The best shape of cluster for the mass-imbalanced Hubbard model on the square-octagon lattice at n = 3/4

Spin-½ electrons move on an infinite two-dimensional lattice with sites A, B, C and D in each cell. Each cell's bonds, with the far end's cell offset in brackets, are of two types:
  α (in squares): A–B, A–D, B–C, C–D, with t↑ = 1, t↓ = 0.2
  β (between squares): A–C(1,0), B–D(0,1), with t↑ = 0.5, t↓ = 0.1
Each site has three bonds.

  H = Σ_bonds [−t↑ T↑_ij − t↓ T↓_ij] + Σ_sites U d_i,

with T↑_ij = c†_i↑ c_j↑ + h.c., T↓_ij = c†_i↓ c_j↓ + h.c., n_i = n_i↑ + n_i↓ and d_i = n_i↑ n_i↓. Here U = 6. There are n = 3/4 electrons per site, or 3 per cell, with any magnetization, and e is the ground-state energy per site.

Which of these clusters of seven sites gives the highest lower bound on e? Sites are named by position, so B10 is site B of cell (1,0).
  (a) A00 B00 A01 B01 D01 D02 C10
  (b) A00 B00 A01 D01 B10 C10 C11
  (c) A00 B00 C00 A10 B10 C10 C20
  (d) A00 B00 C00 B10 C10 C11 D11
  (e) A00 B00 C00 D01 A10 B10 C10
  (f) A00 B00 C00 A01 C01 D01 C10
  (g) A00 B00 C00 D00 A01 D01 C10
  (h) A00 B00 C00 D00 A01 B01 D01
  (i) A00 B00 C00 D00 A01 C01 D01

Bounds are rounded outwards (lower ones down, upper ones up). Gaps come from the printed numbers.

Averaging a ground state over the lattice's symmetries keeps its energy and gives equivalent terms equal means. All sites are equivalent. So if a cluster operator h has the same total coefficient, for each type of term, as one cell of H − μ Σ n_i, then 4e − 3μ = ⟨h⟩, which is at least the lowest level λ of h over all sectors of particle number and Sᶻ. Each bound has its own best μ, and a cluster's means refer to a mixture of the lowest states of h with the right density. A cell has four α bonds and two β bonds, so with the sites numbered as listed, equal weights are:
cluster | bonds | shape | weight of a bond (α, β) | of a site
(a) | α 12 34 35, β 17 25 46 | path | 4/3, 2/3 | 4/7
(b) | α 12 34 56, β 16 24 37 | path | 4/3, 2/3 | 4/7
(c) | α 12 23 45 56, β 16 47 | path | 1, 1 | 4/7
(d) | α 12 23 45 67, β 15 47 | path | 1, 1 | 4/7
(e) | α 12 23 56 67, β 17 24 | tree | 1, 1 | 4/7
(f) | α 12 23 46 56, β 17 26 | tree | 1, 1 | 4/7
(g) | α 12 14 23 34 56, β 17 26 | 4-ring, three dangling sites | 4/5, 1 | 4/7
(h) | α 12 14 23 34 56 57, β 27 | 4-ring, three dangling sites | 2/3, 2 | 4/7
(i) | α 12 14 23 34 57 67, β 27 | 4-ring, three dangling sites | 2/3, 2 | 4/7

Upper bounds come from trial states. Uncorrelated sites, filled at random so as to minimize just the on-site terms, have energy 0. A Hartree–Fock state (local spins up to 0.38, a net spin of 0.38 per site) gives e ≤ −0.5194. Separate strips holding 11/12 of the bonds, in matrix-product states of bond dimension 20, give e ≤ −0.5146. A gap is the distance from a lower bound to −0.5194, relative to the energy 0.5194 gained over the uncorrelated sites.

Each bound is at its best μ. N lists the particle numbers in one optimal mixture, with uncertified probabilities.
cluster | equal weights | optimized weights | gap | N | seconds
(a) | −0.7820 | −0.6269 | 21% | 5 (0.75), 6 (0.25) | 6
(b) | −0.8093 | −0.7422 | 43% | 5 (0.75), 6 (0.25) | 6
(c) | −0.6859 | −0.6202 | 19% | 5 (0.75), 6 (0.25) | 4
(d) | −0.6966 | −0.6367 | 23% | 5 (0.76), 6 (0.23), 7 (0.01) | 4
(e) | −0.6908 | −0.6051 | 16% | 5 (0.75), 6 (0.25) | 5
(f) | −0.6858 | −0.5957 | 15% | 5 (0.75), 6 (0.25) | 4
(g) | −0.6016 | −0.5382 | 3.6% | 5 (0.75), 6 (0.25) | 4
(h) | −0.5968 | −0.5574 | 7.3% | 5 (0.750), 6 (0.249), others (0.001) | 5
(i) | −0.6054 | −0.5558 | 7.0% | 5 (0.758), 6 (0.235), 7 (0.007) | 3

Cluster (g) is best after optimization, while with equal weights (h) is best. Here a cluster with more bonds always gives the better optimized bound. Reweighting helps (a) most, by 0.1551.

The weights of (b), at μ = 1.18, round to
  h = −0.44 T↓_12 − 0.27 T↓_34 − 0.09 T↓_56 − 0.08 T↓_16 − 0.1 T↓_24 − 0.02 T↓_37 − 2.19 T↑_12 − 1.6 T↑_34 − 0.21 T↑_56 − 0.31 T↑_16 − 0.52 T↑_24 − 0.17 T↑_37 + 6.5 d_1 + 6.61 d_2 + 4.46 d_3 + 4.82 d_4 + 0.67 d_5 + 0.91 d_6 + 0.03 d_7 − 1.27 n_1 − 1.3 n_2 − 0.93 n_3 − 0.98 n_4 − 0.1 n_5 − 0.13 n_6 − 0.01 n_7.
With 0, 1, 2, … electrons the lowest levels are about 0.00, −3.57, −6.09, −6.43, −6.491, −6.509, −6.512, −6.491, −6.43, −5.89, −4.97, −2.24, 1.75, 7.05, 14.56. The proved minimum gives e ≥ [−6.5117 + 1.18 × 3]/4 ≥ −0.7430. A separate certificate, not shown, has less rounded coefficients, and its own minimum over all particle numbers gives −0.7422.

The weights of (i), at μ = 1.2, round to
  h = −0.43(T↓_12 + T↓_23)/2 − 0.34(T↓_14 + T↓_34)/2 − 0.03(T↓_57 + T↓_67)/2 − 0.2 T↓_27 − 2.3(T↑_12 + T↑_23)/2 − 1.17(T↑_14 + T↑_34)/2 − 0.53(T↑_57 + T↑_67)/2 − T↑_27 + 5.71(d_1 + d_3)/2 + 6.93 d_2 + 1.64 d_4 + 4(d_5 + d_6)/2 + 5.72 d_7 − 1.36(n_1 + n_3)/2 − 1.86 n_2 − 0.43 n_4 − 0.35(n_5 + n_6)/2 − 0.8 n_7.
The levels are about 0.00, −3.35, −4.50, −5.18, −5.65, −5.823, −5.823, −5.823, −4.70, −2.90, −1.07, 1.05, 3.52, 8.00, 14.40. The proved minimum gives e ≥ [−5.8235 + 1.2 × 3]/4 ≥ −0.5559. A separate certificate with less rounded coefficients gives −0.5558.

For (g), at μ = 0.94, h is the sum over rows of the coefficient times the average of the operators.
operators | equal share | mean at equal shares (uncertified) | optimized coefficient, rounded
T↑_ij on α bonds, total −4:
  T↑_12 | 1/5 | 0.46 | −1.62
  T↑_14 | 1/5 | 0.50 | −0.89
  T↑_23 | 1/5 | 0.49 | −0.89
  T↑_34 | 1/5 | 0.53 | −0.6
  T↑_56 | 1/5 | 0.80 | 0
T↓_ij on α bonds, total −0.8:
  T↓_12 | 1/5 | 0.005 | −0.3
  T↓_14 | 1/5 | 0.005 | −0.14
  T↓_23 | 1/5 | 0.001 | −0.13
  T↓_34 | 1/5 | 0.0005 | −0.23
  T↓_56 | 1/5 | 0.12 | 0
T↑_ij on β bonds, total −1:
  T↑_17 | 1/2 | 0.21 | −0.5
  T↑_26 | 1/2 | 0.33 | −0.5
T↓_ij on β bonds, total −0.2:
  T↓_17 | 1/2 | 0.16 | −0.1
  T↓_26 | 1/2 | 0.03 | −0.1
d_i, total 24:
  d_1 | 1/7 | 0.003 | 6.45
  d_2 | 1/7 | 0.0005 | 6.48
  d_3 | 1/7 | 0.00004 | 1.93
  d_4 | 1/7 | 0.0001 | 1.93
  d_5 | 1/7 | 0.01 | 0.02
  d_6 | 1/7 | 0.01 | 3.59
  d_7 | 1/7 | 0.01 | 3.6
n_i, total −3.76:
  n_1 | 1/7 | 0.76 | −1.43
  n_2 | 1/7 | 0.72 | −1.44
  n_3 | 1/7 | 0.74 | −0.33
  n_4 | 1/7 | 0.72 | −0.33
  n_5 | 1/7 | 0.68 | 0
  n_6 | 1/7 | 0.62 | −0.12
  n_7 | 1/7 | 1.01 | −0.11
The levels are about 0.00, −3.45, −4.30, −4.955, −4.974, −4.974, −4.974, −4.954, −4.80, −3.44, −1.36, 2.02, 5.51, 9.59, 16.48. The proved minimum gives e ≥ [−4.9741 + 0.94 × 3]/4 ≥ −0.5386. A separate certificate with less rounded coefficients gives −0.5382. Equal weights let ⟨n_7⟩ exceed ⟨n_6⟩ by 0.39, and the optimum brings both to about 0.75. Site 5 ends up nearly unused.

The gap 0.0188 of (g) splits among the terms of H by the difference of their uncertified means:
term | coefficient per site | mean in the bound | in the best trial state | part of the gap
T↑_ij on α bonds | −1 | 0.47019 | 0.48066 | −0.01047
T↓_ij on α bonds | −0.2 | 0.01800 | 0.00000 | 0.00360
T↑_ij on β bonds | −0.25 | 0.28727 | 0.15523 | 0.03301
T↓_ij on β bonds | −0.05 | 0.06447 | 0.00000 | 0.00322
d_i | 6 | 0.00177 | 0.00000 | −0.01062
These approximate parts add up to 0.01874.

Two shapes can share H, each adding its own λ. Pairing (g) with (a), (b), (c), (d), (e), (f), (h) or (i) gains nothing at this precision.

Result: −0.5382 ≤ e ≤ −0.5194, a gap of 3.6%. The lower bound comes from the separate certificate for cluster (g).

With U set to zero, the optimized bounds become (a) −0.9653, (b) −1.1364, (c) −0.9565, (d) −0.9739, (e) −0.8838, (f) −0.8821, (g) −0.7742, (h) −0.7777 and (i) −0.7602, so now (i) is best.